The lowest P° level of four bosons on a centre of charge 26, by a homotopy in the repulsion

Four identical spinless bosons of unit mass and charge −1 move around a fixed charge Z = 26. In the continuum and in atomic units, H = Σᵢ(pᵢ²/2 − 26/rᵢ) + Σᵢ<ⱼ 1/rᵢⱼ. The sector P° has L = 1 and odd parity, with multiplets at E₁ ≤ E₂ ≤ …. Enclose E₁, starting from the fact that E₄ and the levels below it are at least what they would be without repulsion.

Bounds on energies are rounded outwards (lower ones down, upper ones up), with the limit on Z rounded down. Gaps and distances come from the printed numbers.

In lengths 1/Z, H/Z² = H₀ + λV, where H₀ is hydrogenic, V is the repulsion and λ = 1/Z. As V ≥ 0, each level eₖ(λ) rises with λ, so a lower bound proved at one λ holds at all larger ones. Near λ = 0:
k | configuration | eₖ(0) | slope
1 | 1s³2p | −13/8 ≥ −1.62500 | 2.6546
2 | 1s³3p | −14/9 ≥ −1.55556 | 2.2151
3 | 1s³4p | −49/32 ≥ −1.53125 | 2.0651
4 | 1s³5p | −38/25 ≥ −1.52000 | 1.9963

Temple's inequality needs a lower bound on e₂ above the trial energy. To first order, e₁ passes e₂(0) at Z = 2.6546/0.06944 = 38.2. So we start higher, from ρ = e₄(0), and raise λ, if there's room, until the level beneath has nearly reached ρ. The Lehmann–Goerisch method, in ball arithmetic, then bounds all levels under ρ from below, and the best bound so far on the top one is the next ρ. The trial functions are sums of Gaussians exp(−Σ aᵢⱼ rᵢ·rⱼ) times one component of a vector u, with u linear in the rᵢ, projected on P°.

1. λ = 0.00484, with ρ = −1.52000 ≤ e₄. First order would put e₃ at −1.5213. With 320 Gaussians (400 s) the Ritz values are −1.61220, −1.54486 and −1.52128, and the lower bounds −1.61221, −1.54490 and −1.52203. The top Ritz value is 0.00128 below ρ, and the new bound on e₃ is 0.00075 below that.
2. λ = 0.0148, with ρ = −1.52203 ≤ e₃. First order would put e₂ at −1.5228. With 280 Gaussians (290 s) the Ritz values are −1.58617 and −1.52306, and the lower bounds −1.58619 and −1.52366. The top Ritz value is 0.00103 below ρ, and the new bound on e₂ is 0.00060 below that.

So E₂ ≥ −1.52366Z² for every Z ≤ 67.5. The chain has kept 90% of the distance from e₂(0) to e₄(0). With this ρ, one vector of 240 Gaussians, reoptimized for each Z, gives the following, where gaps are relative to the upper bound's rise above e₁(0).
Z | e₁ ≤ | distance below ρ | e₁ ≥ | gap
25 | −1.522222 | −0.001438 | no bound | –
26 | −1.526049 | 0.002389 | −1.526180 | 0.13%
27 | −1.529603 | 0.005943 | −1.529654 | 0.053%
29 | −1.535995 | 0.012335 | −1.536017 | 0.025%

For Z = 26, multiplying by 676 gives −1031.6977 ≤ E₁ ≤ −1031.6091 and E₂ − E₁ ≥ 1.6. The bare e₂(0) would have been 0.030 too low. No such chain can start above H₀'s continuum, which is no higher than −3/2 in this sector. To first order e₁ gets there at Z = 21.